Closed-walk bounds for the Γ-matrix Kitaev model on the line graph of the PtS net, K = (1, 1, 1, 1, 1)

Eight-level systems, each with seven anticommuting Hermitian matrices Γ that square to 1, sit on the infinite line graph of the PtS net (a site on each of its bonds, with two sites joined if those bonds meet). Its 3D cell has eight sites (A1 to A8), and A4(0,1,0) is A4 shifted by (0,1,0) cells. Each cell's 24 bonds form five symmetry classes:
class 1, K₁ = 1: A1–A2, A3–A4, A5–A8, A6–A7 (making dimers)
class 2, K₂ = 1: A1–A4(0,1,0), A2–A3(0,1,0), A5–A6, A7–A8 (making dimers)
class 3, K₃ = 1: A1–A3(0,1,0), A2–A4(0,1,0), A5–A7, A6–A8 (making dimers)
class 4, K₄ = 1: A1–A6(1,0,1), A1–A8(0,0,1), A2–A5, A2–A7(1,0,0), A3–A6(1,0,1), A3–A8(0,0,1), A4–A5, A4–A7(1,0,0) (making squares)
class 5, K₅ = 1: A1–A3, A2–A4, A5–A7(1,0,0), A6–A8(−1,0,0) (making dimers)
A site uses a different Γ for each of its bonds in H = Σ K ΓᵢΓⱼ. Bound the ground-state energy per site, e, without assuming a flux sector.

Bounds are rounded outwards (lower ones down, upper ones up), and any percentage after “over” down. Gaps come from the printed bounds.

Kitaev's mapping turns H into free Majorana fermions with conserved bond signs uᵢⱼ = −uⱼᵢ = ±1. For the best signs, e = −⟨|ε|⟩/2, averaged over the eigenvalues ε of Mᵢⱼ = iKuᵢⱼ. Row sums show |ε| ≤ 6. The moments μₙ = ⟨εⁿ⟩ count closed walks, and odd loops cancel against their reverses. Let w₁, w₂, w₃, w₄, w₅, w₆ be the mean product of iu around these loops, from −1 (π flux) to 1:
w₁: A2–A4–A7(1,0,0)–A5, four squares a cell
w₂: A1–A2–A4–A3, two squares a cell
w₃: A5–A7–A6–A8, two squares a cell
w₄: A5–A6–A7–A8, two squares a cell
w₅: A5–A6–A8–A7, two squares a cell
w₆: A2–A5–A4–A7(1,0,0), two squares a cell
With ΣK² = 6 at A1,
  μ₂ = 6
  μ₄ = 66 + 4w₁ + 2w₂ + 2w₃ + 2w₄ + 2w₅ + 2w₆
  μ₆ = 864 + 108w₁ + 60w₂ + 54w₃ + 54w₄ + 54w₅ + 54w₆ + 96v
where −1 ≤ v ≤ 1 averages the 64 further loops a cell that 6 steps can trace.

Cauchy–Schwarz gives e ≥ −√μ₂/2 ≥ −1.2248. An even polynomial that touches t = |ε| from above at 2 and 4 uses more:
  2816 + 1200t² − 48t⁴ + t⁶ − 3456t = (t − 2)²(t − 4)²(44 + 12t + t²) ≥ 0.
Averaging gives 3456⟨|ε|⟩ ≤ 7712 − 84w₁ − 36w₂ − 42w₃ − 42w₄ − 42w₅ − 42w₆ + 96v, which is at most 8096, at w₁ = −1, w₂ = −1, w₃ = −1, w₄ = −1, w₅ = −1, w₆ = −1 and v = 1. So e ≥ −253/216 > −1.1713.

For a trial sector, take u = 1 along each bond as listed, but −1 on A1–A2, A5–A8, A1–A4(0,1,0), A5–A6, A1–A8(0,0,1), A4–A7(1,0,0), A2(0,0,1)–A4(0,1,1), A6(0,0,1)–A8(0,0,1), A1(0,0,1)–A8(0,0,2), A2(0,0,1)–A5(0,0,1), A1(0,0,1)–A3(0,0,1) and A6(0,0,1)–A8(−1,0,1), repeated by (1,0,0), (0,1,1) and (0,1,−1). Then w₁ = −1, w₂ = −1, w₃ = −1, w₄ = −1, w₅ = −1 and w₆ = −1, and this sector has μ₄ = 52 and μ₆ = 504. Hölder's inequality gives e ≤ −√(μ₂³/μ₄)/2 ≤ −1.0190, and polynomials under |ε| of degree 8 and 32 give −1.0911 and −1.1272. An uncertified band sum is −1.1282.

Any even polynomial above |ε| on [0, 6] bounds e from below once every loop is given its worst flux. A linear program picks one of each degree, and Sturm's theorem checks it. The last two columns describe the uncertified optimum, and like the gap they use the loop relations.
degree | loop types | e ≥ | with loop relations | relative gap to −1.1272 | touches at t | w₁, w₂, w₃, w₄
2 | 0 | −1.2248 | −1.2248 | 8.7% | 2.4 | –
4 | 6 | −1.2011 | −1.2011 | 6.6% | 2.3, 6.0 | −1, −1, −1, −1
6 | 15 | −1.1695 | −1.1445 | 1.5% | 1.5, 3.2 | −0.96, −0.91, −0.91, −1
8 | 56 | −1.1695 | −1.1424 | 1.3% | 1.4, 3.1, 6.0 | −1, −1, −1, −1
10 | 367 | −1.1695 | −1.1364 | 0.82% | 1.2, 2.9, 3.6 | −0.96, −0.96, −0.96, −0.96
The 4380 loop relations at degree 10 are among the linear inequalities that follow when two loops' signs fix that of a third.

The best lower bound is the table's entry for degree 10 with loop relations, from a separate polynomial that isn't printed. So −1.1364 ≤ e ≤ −1.1272. At degree 10 with the loop relations, w₁ ≥ −0.29 would force e ≥ −1.1270, so over 64% of those squares have π flux; and w₂ ≥ −0.11 would force e ≥ −1.1270, so over 55% of those squares have π flux; and w₃ ≥ 0.01 would force e ≥ −1.1270, so over 49% of those squares have π flux. The 0.0092 between the bounds is too wide for this energy argument to fix the sign of w₃ with 0.0002 to spare. Only w₁, w₂ and w₃ were tested in this way.